Casimir bounds for Fe₄Cu₂ as a strip of 4 edge-sharing triangles

Sites 1, 3, 4, 6 are Fe³⁺ (s = 5/2); sites 2, 5 are Cu²⁺ (s = 1/2). H = Σ J Sᵢ·Sⱼ over 9 bonds (model values, cm⁻¹):
J = 60 on 1–2, 2–3, 4–5, 5–6
J = 50 on 1–3, 4–6
J = 20 on 2–4, 3–4, 3–5
Bound E₀, the lowest of its 5184 energies, by splitting H into solvable pieces.

Bounds are rounded outwards (lower ones down, upper ones up). Gaps, the slack and its shares come from the printed numbers.

If H is a sum of pieces, E₀ is at least the sum of their lowest eigenvalues. S(A) sums the spins on the sites A, so S(A)² = Σ s(s+1) + 2Σ Sᵢ·Sⱼ. Two such spins of sizes a and b, coupled to c (written a ⊗ b → c), have S(A)·S(B) = [c(c+1) − a(a+1) − b(b+1)]/2. Images are under (1 6)(2 5)(3 4).

Minimizing each bond, E₀ ≥ −4×60×(1/2)×(5/2 + 1) − 2×50×(5/2)×(5/2 + 1) − 2×20×(1/2)×(5/2 + 1) − 20×(5/2)×(5/2 + 1) = −1540. That would need S₃·S(1,2,4,5) = −2×8.75 − 2×1.75 = −21, below its minimum −17.5.

A star is a site with some of its neighbours. A linear program shares the couplings among stars:
  20 S₂·S(1,3,4) ≥ −20×(1/2)×(15/2 + 1) = −85; likewise S₅·S(3,4,6)
  10 S₃·S(1,2,4) ≥ −10×(5/2)×(11/2 + 1) = −162.5; likewise S₄·S(3,5,6)
  25 S₁·S(2,3) ≥ −25×(5/2)×(3 + 1) = −250; likewise S₆·S(4,5)
  15 S₂·S(1,3) ≥ −15×(1/2)×(5 + 1) = −45; likewise S₅·S(4,6)
  15 S₃·S(1,2) ≥ −15×(5/2)×(3 + 1) = −150; likewise S₄·S(5,6)
Pairs in several pieces get their full J: 25 + 20 + 15 = 60 on 1–2; 25 + 15 + 10 = 50 on 1–3; 20 + 2×15 + 10 = 60 on 2–3; 2×10 = 20 on 3–4 (and pairs equivalent by symmetry). So E₀ ≥ −2×85 − 2×162.5 − 2×250 − 2×45 − 2×150 = −1385. No weights do better: ⟨Sᵢ·Sⱼ⟩ = −1.5 on 1–2, 2–3, 4–5, 5–6; −8.5 on 1–3, 4–6; −1.25 on 2–4, 3–5; −6.25 on 3–4 obeys all such inequalities at this energy. But it makes S(1,2,3)² = 18.25 + 2×(−2×1.5 − 8.5) = −4.75, below its minimum 0.75.

Adding triangles:
  25 S(1,2,3)² ≥ 25×(1/2)×(3/2) = 18.75; likewise S(4,5,6)²
  10 S₂·S(1,4) ≥ −10×(1/2)×(5 + 1) = −30; likewise S₅·S(3,6)
  5 S(2,3,4)² ≥ 5×(1/2)×(3/2) = 3.75; likewise S(3,4,5)²
Pairs in several pieces get their full J: 50 + 10 = 60 on 1–2, 2–3; 2×10 = 20 on 2–4, 3–4 (and pairs equivalent by symmetry). Subtract the squares' s(s+1) terms, 120×8.75 + 60×0.75 = 1095. So E₀ ≥ 2×18.75 − 2×30 + 2×3.75 − 1095 = −1110. Bicliques such as S(1,4)·S(2,3) gain nothing.

S(A)², S(B)² and S(A)·S(B) commute, so mixed pieces are solvable too, bonded or not:
  10 S(1,4)·S(2,3) + 10 S(2,3)² is least at 5 ⊗ 3 → 2: 10×(−18) + 10×12 = −60 [2 images]
  20 S(1,2,3)² ≥ 20×(1/2)×(3/2) = 15; likewise S(4,5,6)²
  10 S₂·S(1,4) ≥ −10×(1/2)×(5 + 1) = −30; likewise S₅·S(3,6)
Pairs in several pieces get their full J: 40 + 2×10 = 60 on 1–2; 40 + 10 = 50 on 1–3; 40 + 20 = 60 on 2–3; 2×10 = 20 on 2–4, 3–4 (and pairs equivalent by symmetry). Subtract the squares' s(s+1) terms, 100×8.75 + 60×0.75 = 920. So E₀ ≥ −2×60 + 2×15 − 2×30 − 920 = −1070.

Any state's mean energy bounds E₀ from above. A collinear state with 2, 3, 6 down frustrates 2–3, 4–5 and gives −2×312.5 − 125 − 2×75 − 2×25 + 2×75 = −800. In a coupled state Sᵢ acts as gᵢS(A) (projection theorem), with g = 1 at first. Joining A to B adds the energy K times the product S(A)·S(B), where K = Σ J gᵢgⱼ over the bonds between them:
  Align S(2,3) to 3: g = 1/6 for s = 1/2 and 5/6 for s = 5/2, inner bonds 60×1.25 = 75.
  Align S(4,5) to 3: g = 1/6 for s = 1/2 and 5/6 for s = 5/2, inner bonds 60×1.25 = 75.
  S₁ with S(2,3), 5/2 ⊗ 3 → 1/2: product (0.75 − 8.75 − 12)/2 = −10, K = 60×(1/6) + 50×(5/6) = 155/3, energy −1550/3; g scales by (8.75 − 10)/0.75 = −5/3 and 8/3.
  S(1,2,3) with S₆, 1/2 ⊗ 5/2 → 3: product (12 − 0.75 − 8.75)/2 = 1.25, K = 0, energy 0; g scales by (0.75 + 1.25)/12 = 1/6 and 5/6.
  S(1,2,3,6) with S(4,5), 3 ⊗ 3 → 0: product (0 − 12 − 12)/2 = −12, K = 20×(2/27)×(5/6) + 20×(10/27)×(5/6) + 20×(1/6)×(10/27) + 50×(5/6)×(5/6) + 60×(1/6)×(5/6) = 8375/162, energy −16750/27.
So E₀ ≤ 2×75 − 1550/3 − 16750/27 = −26650/27, with S = 0.

method | certified E₀ | relative gap to −1027.3
9 bonds | ≥ −1540.0 | 50%
+ 32 stars | ≥ −1385.0 | 35%
+ 4 triangles | ≥ −1110.0 | 8.1%
+ 3 bicliques | ≥ −1110.0 | 8.1%
6 pieces as above | ≥ −1070.0 | 4.2%
SDP, ⟨O†O⟩ ≥ 0 for O linear in the spins (9 moments, <0.1 s) | ≥ −1154.4 | 12%
SDP, O quadratic (60 moments, 0.2 s) | ≥ −1029.4 | 0.20%
collinear | ≤ −800.0 | 22%
coupled | ≤ −987.0 | 3.9%
diagonalization (blocks ≤ 93, <0.1 s) | −1027.4 to −1027.3 | 0

Uncertified ⟨Sᵢ·Sⱼ⟩, averaged over images, in the ground state (coupled state in brackets): −1.67 (−1.67) on 1–2, −8.06 (−8.33) on 1–3, 1.22 (1.25) on 2–3, −1.13 (−0.74) on 2–4, −6.15 (−3.70) on 3–4. The last split's slack, −1027.3 + 1070 = 42.7, divides among its pieces by how far their means in that state (from unrounded correlations) exceed their minima:
piece | mean | minimum | share with images
20 S(1,2,3)² | 24.9 | 15 | 46%
10 S(1,4)·S(2,3) + 10 S(2,3)² | −50.6 | −60 | 44%
10 S₂·S(1,4) | −28.0 | −30 | 9%
Rounding makes the shares total 99%.

Diagonalization finds S = 0 for the ground state. It puts other total spins, led by 1, above −996.1, so at least 31.2 cm⁻¹ higher.